Stretching zero-point energy of dichloroalumane

Consider the 3 bonds of dichloroalumane (SMILES [Cl][AlH][Cl]), leaving out all other motion: 1 and 2 are Al–Cl (2.092 Å, a = 1.45 Å⁻¹); 3 is Al–H (1.556 Å, a = 1.36 Å⁻¹). With Δrᵢ a bond's extension and aᵢ its Morse parameter, let xᵢ = aᵢΔrᵢ ∈ ℝ, pᵢ = −i∂/∂xᵢ and yᵢ = 1 − exp(−xᵢ). Wilson's kinetic matrix and B3LYP/def2-TZVPP force constants, rounded and without couplings under 0.4%, give symmetric matrices g and f. In cm⁻¹, H = p·gp + y·fy, with

p·gp = 2.33(p₁² + p₂²) + 32.1p₃² − 1.3(p₁p₂ + p₁p₃ + p₂p₃),
y·fy = 31400(y₁² + y₂²) + 31900y₃² + 2800y₁y₂ + 1000(y₁y₃ + y₂y₃).

Bound its lowest eigenvalue E. All claims are about this model, not about experiment.

Bounds, including any figure marked "at least", are rounded outwards (lower ones down, upper ones up); within lower bounds, ε and d·η/2 are rounded up, and the bonds' energies down, while the full N is shrunk slightly. The percentages below come from the printed numbers.

Uncoupled, each bond would be a Morse oscillator with energy √(gᵢᵢfᵢᵢ) − gᵢᵢ/4, in all 2·269.902 + 1003.899 = 1543.703. Since |2gᵢⱼpᵢpⱼ| ≤ ε(gᵢᵢpᵢ² + gⱼⱼpⱼ²) for ε = |gᵢⱼ|/√(gᵢᵢgⱼⱼ), and likewise for f, paying for the cross terms leaves the shares (0.645, 0.645, 0.848) of the gᵢᵢ and (0.939, 0.939, 0.968) of the fᵢᵢ. So E ≥ 2·210.12 + 910.01 = 1330.25, and with one quantum in bond 1 the next level is at least 1748.25.

Completing a square with any vector field F(x) gives p·gp ≥ div F − F·g⁻¹F. Take F = N(y − η) for a matrix N with diagonal d, so that div F = Σdᵢ(1 − yᵢ), and put η = f⁻¹d/2. What remains is a quadratic form, and

E ≥ tr N − d·η/2 whenever f − Nᵀg⁻¹N ⪰ 0.

For N = diag(216.3, 216.3, 973.3) that matrix has the pivots 9400, 6860, 3.44, and E ≥ 1405.9 − 8.05. The choice N = √(gf) makes the matrix vanish. Its trace is half the sum of the harmonic frequencies 465.8, 598.0, 2023.4, which before their rounding is at least 1543.597. It has d = (266.03, 266.03, 1011.54) and η = (0.00382, 0.00382, 0.0157), whose unrounded values give d·η/2 ≤ 8.974. A rounded version that passes the test exactly is N = [266.02, −32.97, −15.98; −32.97, 266.02, −15.98; −4.23, −4.23, 1011.51], which gives 1534.577.

From above, take the product of exp(−bᵢ(1 − mᵢ)xᵢ + bᵢyᵢ), with b = (116.1, 116.1, 31.52) and means ⟨y⟩ = m = (0.00388, 0.00388, 0.0157). Its energy is 767.42 (kinetic) + 767.49 (variances) + 8.97 (m·fm). Ritz's method multiplies it by polynomials in y. Each distance below is to the best opposite bound, 1534.640314 or 1534.640373, relative to the anharmonic correction 8.974.

method | bound | distance | time
N diagonal | ≥ 1397.85 | 1520% | 20 ms
N full (9 entries) | ≥ 1534.623 | 0.19% | 3 ms
degree 0 (1 function) | ≤ 1543.9 | 103% | 20 ms
degree 2 (10 functions) | ≤ 1534.84 | 2.2% | 20 ms
degree 4 (35 functions) | ≤ 1534.6451 | 0.053% | 20 ms
degree 6 (84 functions) | ≤ 1534.64049 | 0.0020% | 20 ms
degree 8 (165 functions) | ≤ 1534.640373 | 0.00066% | 30 ms

Temple's inequality, with the variance 0.01236 at degree 8 and the next level's bound 1748.25, gives E ≥ 1534.640314. That beats the full N. So 1534.640314 ≤ E ≤ 1534.640373 for dichloroalumane, and the uncoupled value is too high by at least 9.0.

Forcing some entries of N to zero, and maximizing its trace again, shows what the 2 kinds of pair with the largest |NᵢⱼNⱼᵢ| are worth; the loss is the fall in the lower bound. Couplings are relative to the geometric mean of the diagonal, and the correlation of the y's is the Ritz state's.

pairs | bonds | in g | in f | correlation | loss
(1,2) | Al–Cl, Al–Cl | −0.279 | 0.045 | −0.166 | 65
(1,3) (2,3) | Al–Cl, Al–H | −0.075 | 0.016 | −0.037 | 51

For other masses, recalculate the full N, and the Ritz value at degree 8 with b and m adapted to the new g. A deuteron on bond 3 makes g₃₃ = 16.64 and 1253.749 ≤ E ≤ 1253.769.

Gaps and ratios use the printed bounds unless stated. Intermediate decimals and uncertified values are each rounded from full precision. The final lower bound is from Temple's inequality. The rounded N that is printed proves less.